Stability against breakup of charges (+3, +2, −2, −2) of masses (1, 1, 1, 1)

Four point charges move in continuous three-dimensional space, with H = Σ pᵢ²/2mᵢ + Σᵢ<ⱼ qᵢqⱼ/rᵢⱼ and ħ = 1. Particles 1 to 4 have charges +3, +2, −2, −2 and masses 1, 1, 1, 1. E is the bottom of the spectrum, at zero total momentum, with identical particles symmetric in space. Labels such as 13 name groups of particles. Is there a bound state, and by how much?

All bounds are rounded outwards (lower ones down, upper ones up), with T and the required −V rounded up. Percentages come from the printed numbers and, except the first trial function's, are rounded down.

By the HVZ theorem the continuum starts at the lowest breakup into two fragments. A trial energy proves binding only against lower bounds on those. A fragment with no attraction counts as 0, and a pair with attraction −g/r and ν = 1/mᵢ + 1/mⱼ has −g²/(2ν). Triples are bounded below by a verified local energy (Barta) or by their pairs. Upper bounds come from Gaussians or from their own breakups. Rounded outwards:
13, 14: g = 6, ν = 2, energy −9
23, 24: g = 4, ν = 2, energy −4
123, 124: [−9.0166, −9.0000], not shown to be below its pair 13
134: [−11.7818, −11.7576], at least 30% below its pair 13
234: [−4.2208, −4.1920], at least 4.8% below its pair 23

The breakups, up to symmetry, are:
fragments | their charges | energy
13 + 24 | +1, 0 | −13
134 + 2 | −1, +2 | [−11.7818, −11.7576]
123 + 4 | +3, −2 | [−9.0166, −9.0000]
234 + 1 | −2, +3 | [−4.2208, −4.1920]
12 + 34 | +5, −4 | 0
The lowest is 13 + 24.

A first trial function is exp(−Σ aᵢⱼrᵢⱼ²), with a₁₃ = a₁₄ = 1.4, a₂₃ = a₂₄ = 0.24 and the rest zero. Its kinetic energy is (3/2)Σaν ≈ (3/2)(2 × 1.4 × 2 + 2 × 0.24 × 2) ≈ 9.84. Each ⟨1/r⟩ is √(8/(πΩ)), where Ω is the pair's resistance in a network of conductances aᵢⱼ: Ω₁₂ = 2.440, Ω₁₃ = Ω₁₄ = 0.6620, Ω₂₃ = Ω₂₄ = 2.388, Ω₃₄ = 1.220. The potential energy is 6 × 1.022 − 12 × 1.961 − 8 × 1.033 + 4 × 1.445 ≈ −19.88. The total, about −10.04, is 23% short of −13.0000.

Sums of such Gaussians, symmetrized and with every aᵢⱼ locally optimized as a random search adds terms, under a growing cap on their widths, give in ball arithmetic the upper bounds U. Margins are relative, and rounded down.
Gaussians | U | margin below −13.0000 | seconds
1 | −11.38 | −12.5% | 0.01
3 | −12.93 | −0.539% | 0.05
8 | −13.54 | 4.15% | 0.2
20 | −13.7244 | 5.57% | 0.7
60 | −13.7635 | 5.87% | 2.0
200 | −13.7666 | 5.89% | 9.4

U first passes −13.0000 with eight Gaussians. The system is bound, by at least 0.766. A separate splitting of H into triples gives E ≥ −15.092, so the binding energy is at most 2.10.

In the last trial state (⟨1/r⟩ is rounded so as to raise the energy, and ⟨r⟩ is uncertified):
pairs | qᵢqⱼ | ⟨1/r⟩ | ⟨r⟩ | ⟨r⟩ of the pair alone
12 | +6 | 1.0393 | 1.23 | –
13, 14 | −6 | 2.3025 | 0.721 | 0.500
23, 24 | −4 | 1.4283 | 1.05 | 0.750
34 | +4 | 1.3222 | 1.01 | –
Its potential energy is thus V ≤ −27.531, and its kinetic energy is found to be T ≤ 5.1450/m₁ + 1.6183/m₂ + 3.5018/m₃ + 3.5018/m₄. For other masses the same state, best dilated, gives E ≤ −V²/(4T). That proves binding if it's below each breakup whose fragments don't have opposite charges, since a 1/r tail binds any that do. For example:
change | T | E ≤ | those breakups ≥ | verdict
m₁ × 0.8 | 15.054 | −12.587 | −12.000 (13 + 24) | bound
m₁ × 1.25 | 12.738 | −14.875 | −14.000 (13 + 24) | bound
m₂ × 0.8 | 14.172 | −13.370 | −12.556 (13 + 24) | bound
m₂ × 1.25 | 13.444 | −14.094 | −13.445 (13 + 24) | bound
m₃ × 0.8 | 14.643 | −12.940 | −12.556 (14 + 23) | bound
m₃ × 1.25 | 13.067 | −14.501 | −14.000 (13 + 24) | bound
m₃ and m₄ × 0.8 | 15.518 | −12.210 | −11.556 (13 + 24) | bound
m₃ and m₄ × 1.25 | 12.367 | −15.322 | −14.445 (13 + 24) | bound
At the original masses it's enough that −V ≥ 26.757 > √(4 × 13.767 × 13.0000). The repulsions add up to at most 11.53 and can only raise thresholds, so they could all be 6.7% stronger.

Suppose that only one level of the trial state's symmetry lay below ρ = −13.0000, which isn't proved. With the state's variance of 3.84 and ρ − U ≥ 0.766, Temple's inequality would give E ≥ −13.766600 − 3.84/0.766 ≥ −18.78, no better than −15.092. A further calculation, which weights the residual by the inverse kinetic energy (Lehmann and Goerisch), would give −13.77058. Without the hypothesis, this shows only that some level lies between that value and ρ.